Zero-point energy of OF₂ with the exact kinetic energy

In OF₂, let ρ₁ and ρ₂ be the vectors from the central O to the two F atoms, in units of 1.402 Å, and θ the angle between them. Put uᵢ = 1/|ρᵢ|, zᵢ = 1 − uᵢ and d = cos θ + 0.242. With the commonest isotopes and the centre of mass removed, in cm⁻¹,

H = −0.4514(∇₁² + ∇₂²) − (0.7322∇₁ + 0.7322∇₂)² + V₁ + V₂ + 0.4514(u₁² + u₂²)(45900d² + 12300d³) + W,
Vᵢ = 230000zᵢ² − 196000zᵢ³ + 2000000zᵢ⁶,
W = 110000z₁z₂ − 14000(z₁u₁d + z₂u₂d).

The potential was fitted to B3LYP/def2-TZVPP gradients near equilibrium, except for the sixth powers, which were added to keep each Vᵢ above most of its quadratic term. The rounded numbers define H. Bound the lowest of its levels E₀ ≤ E₁ ≤ … with zero angular momentum and no exchange symmetry imposed. All claims are about this model, not about experiment.

Bounds, including any figure marked "at least", are rounded outwards (lower ones down, upper ones up), and the coefficients of inequalities in the safe direction. Gaps and percentages come from the printed bounds.

Three steps lead to a solvable operator below H. The term with the sum of gradients is the central O atom's kinetic energy, which is nonnegative and is dropped. By Sturm's theorem Vᵢ ≥ 187000zᵢ². And completing squares, 110000z₁z₂ ≥ −55000(z₁² + z₂²) and −14000zᵢuᵢd ≥ −12000zᵢ² − 9100·0.4514uᵢ²d².

At zero angular momentum ψ depends only on the lengths ρᵢ and on c = cos θ, and on ρ₁ρ₂ψ each −∇ᵢ² acts as −∂²/∂ρᵢ² + uᵢ²L², with L² = −∂_c(1 − c²)∂_c. What is left therefore separates, since both bonds see the same angular operator L² + 36800d² + 12300d³. Its lowest levels λ are at least 185.24 and 555.66, as found in Legendre polynomials with the potential among high degrees replaced by its minimum.

Each bond is then a Kratzer problem k(−∂²/∂ρ² + λu²) + Dz², with levels D(1 − g/n²) for g = D/k and n = v + ½ + √(g + λ + ¼), v = 0, 1, …. For O–F, k = 0.4514 and D = 187000 − 55000 − 12000 = 120000, so g ≈ 265840 and the lowest has n − √g ≈ 0.679848 and an energy of at least 315.83. Adding the two bonds' energies at the same λ, for quanta (v₁, v₂, angular), gives E₀ ≥ 631.66 from (0, 0, 0), E₁ ≥ 964.16 from (0, 0, 1), E₂ ≥ 1093.96 from (0, 1, 0) and E₃ ≥ 1093.96 from (1, 0, 0) (200 ms).

That bound on E₀ is 557 under the best upper bound below, or 47% of E₀. In the best trial state below (uncertified), the central atom's kinetic energy accounts for 290 of it, the lowered stretching curves for 89 and the cross terms for 139; the other 39 is gained by relaxing the state.

Temple's inequality needs a bound on E₁ above E₀ ≈ 1188.5, and 964.16 is below it. Call the separable operator H₀. The levels of H₀ + t(H − H₀) rise with t, so a lower bound at one t holds at all larger t, and for H. If at some t a level's Ritz value is under the known bound on the next, Lehmann's method bounds that level and all lower ones from below. Starting from the separable state (0, 1, 1), with 520 functions (23 s):

t | known | Ritz value of the level beneath, at this t | new bounds
0.1 | E₅ ≥ 1425.5 | 1405.8 | E₄ ≥ 1405.8
0.24 | E₄ ≥ 1405.8 | 1369.2 | E₃ ≥ 1369.2, E₂ ≥ 1342.1
0.46 | E₂ ≥ 1342.1 | 1318.2 | E₁ ≥ 1318.2

Now take ρ₁^483.9 exp(−483ρ₁) ρ₂^483.9 exp(−483ρ₂) (1 − cos θ)^82(1 + cos θ)^50 times a polynomial in ρ₁, ρ₂ and cos θ. All integrals are rational multiples of its norm (3.5 s). The Ritz energy ε is an upper bound, and with E₁ ≥ 1318.2 and the variance σ², Temple's lower bound is ε − σ²/(1318.2 − ε), provided that the denominator is positive.

degree | functions | ε | σ² | Temple's bound | gap/E₀
0 | 1 | 1244.5 | 82070 | 130.9 | 94%
2 | 10 | 1194 | 12130 | 1096 | 8.2%
4 | 35 | 1189 | 1507 | 1177 | 1.0%
6 | 84 | 1188.6 | 154.7 | 1187.3 | 0.11%
8 | 165 | 1188.50 | 14.04 | 1188.38 | 0.010%
10 | 286 | 1188.4896 | 1.200 | 1188.4802 | 0.00079%

So 1188.4802 ≤ E₀ ≤ 1188.4896 for OF₂. The harmonic frequencies of this H are 1017.71, 884.35 and 484.04, and half their sum, 1193.05, is too high by at least 4.5. The best state has ⟨zᵢ⟩ = 0.00317 and ⟨d⟩ = −0.00033, uncertified.

Gaps and ratios use the printed bounds unless stated. Intermediate decimals and uncertified values are each rounded from full precision. The final lower bound is the row of degree 10.